Bounds without integrals for a sech-type well on the line

A particle on the line has H = −d²/dx² + V with V = −12 sech²x − 16 sech⁴x (ħ²/2m = 1). E₀ is its lowest energy. Enclose E₀ between the extremes of local energies.

The ground state has no node, so work among even states. Put y = sech²x ∈ (0, 1], so that y′ = −2y tanh x, tanh²x = 1 − y and V = −12y − 16y².

The positive function φ = exp(−∫W dx) has the local energy U = Hφ/φ = V + W′ − W². Barta's inequality gives E₀ ≥ inf U. If φ has finite energy, its energy is an average of U, so E₀ ≤ sup U too.

With W = (a + by) tanh x, U = −a² + (a² − 2ab + a − 2b − 12)y + (2ab − b² + 3b − 16)y² + b²y³, and inf U is largest near a = 4.70 and b = 1.19. For W = (47/10 + 6y/5) tanh x,
  W′ = 23y/10 + 18y²/5 and W² = 2209/100 − 1081y/100 − 246y²/25 − 36y³/25
  U = −2209/100 + 111y/100 − 64y²/25 + 36y³/25
  U + 4423/200 = 1/40 + 111y/100 − 64y²/25 + 36y³/25 = (y − 9/10)²(119/4000 + 36y/25) + (9/4000)(y − 19/30)² ≥ 0
so E₀ ≥ −4423/200 = −22.115.

The same form can make sup U small instead. For W = (191/40 + 9y/8) tanh x,
  W′ = 101y/40 + 27y²/8 and W² = 36481/1600 − 19291y/1600 − 3033y²/320 − 81y³/64
  U = −36481/1600 + 4131y/1600 − 1007y²/320 + 81y³/64
  −221/10 − U = (1 − y)[(81/64)(y − 301/405)² + 1/648] ≥ 0
so E₀ ≤ −221/10 = −22.1. Here W → 191/40 as x → ∞, so φ is normalizable.

So −22.1150 ≤ E₀ ≤ −22.1000, a gap of 0.25% of the zero-point energy (5.90). Numerically (uncertified) E₀ ≈ −22.10254. On the same scale the lower bound misses it by 0.21%, and the upper by 0.043%.